Extinction rate of a population with infection and pair annihilation

Each site of an infinite chain is empty (0) or holds a particle (1). Strings of adjacent sites change as follows:
1 → 0 at rate 1
10 → 11 and 01 → 11 at rate 0.25 each
11 → 00 at rate 0.5
Bound the gap α above the empty state: the supremum of the rates at which the mean particle number decays exponentially from every finite start.

Bounds are rounded outwards (lower ones down, upper ones up). Percentages come from the printed bounds.

Let [w] count the occurrences of a pattern w, with * for any site, and let a prime denote the expected rate of change. Empty sites can be eliminated, as in [10] = [1] − [11]. Then
[1]′ = −0.5[1] − 1.5[11]
[11]′ = 0.5[1] − 3[11] + 0.5[1*1] − 1.5[111]
[111]′ = 0.5[11] + 0.5[1*1] − 5[111] + 0.25[1*11] + 0.25[11*1] − 1.5[1111]

Lower bounds. These equations need not close. It is enough to find a combination F, at least a multiple of the particle number, with F′ ≤ −γF in every finite configuration; then α ≥ γ.
- F = [1] has F′ = −0.5[1] − 1.5[11]. On the configurations 1, 11, 101, 111, 1001, 1011, 1101, 1111, −F′/F is 0.50, 1.25, 0.50, 1.50, 0.50, 1.00, 1.00, 1.63. In general −F′ − 0.5F = 1.5[11] ≥ 0, so α ≥ 0.5.
- F = 20[1] − 9[11] = 11[1] + 9[01] has F′ = −14.5[1] − 3[11] − 4.5[1*1] + 13.5[111]. On the configurations 1, 11, 101, 111, 1001, 1011, 1101, 1111, −F′/F is 0.73, 1.03, 0.84, 0.96, 0.73, 1.00, 1.00, 0.92. In general −F′ − 0.72F = 0.1[1] + 0.48[11] + 9[011] + 4.5[101] ≥ 0, so α ≥ 0.72.
- F = 8[1] − 5[11] + 2[111] = 5[1] + [01] + 2[010] has F′ = −6.5[1] + 4[11] − 1.5[1*1] − 2.5[111] + 0.5[1*11] + 0.5[11*1] − 3[1111]. On the configurations 1, 11, 101, 111, 1001, 1011, 1101, 1111, −F′/F is 0.81, 0.82, 0.91, 0.97, 0.81, 0.87, 0.87, 1.14. In general −F′ − 0.81F = 0.02[1] + 0.05[11] + 0.5[101] + 2.38[111] + 0.5[0101] + 0.5[1010] + 2[1111] ≥ 0, so α ≥ 0.81.

Upper bounds. Ending the process once its particles span more than 3 sites only speeds the decay. The shapes 1, 11, 101, 111 then have the generator G = [[−1.5,0.5,0,0], [2,−3,0,0.5], [2,0,−3,0.5], [1,2,1,−4.5]]. The vector f = (20, 25, 25, 26) has −Gf = (17.5, 22, 22, 22) ≤ 0.880f, so α ≤ 0.880. Widths 2, 4, 6, 9, 12 with f optimized give 1.00, 0.843, 0.8311, 0.830069, 0.830047 (the last in 4 s).

An F with F′ ≥ −γF likewise gives α ≤ γ. Linear programs over the patterns up to each length, verified in integers, give:
length | α ≥ | α ≤ | seconds
1 | 0.500 | 2.00 | 0.2
2 | 0.729 | 1.14 | 0.2
3 | 0.8265 | 0.891 | 0.2
4 | 0.82962 | 0.844 | 0.2
5 | 0.830020 | 0.8335 | 0.3
6 | 0.830030 | 0.83097 | 0.4
8 | 0.830030 | 0.830120 | 7

So 0.830030 ≤ α ≤ 0.830047, a width of 0.0020% of the upper bound. Counts of single sites reach 60% of the upper bound.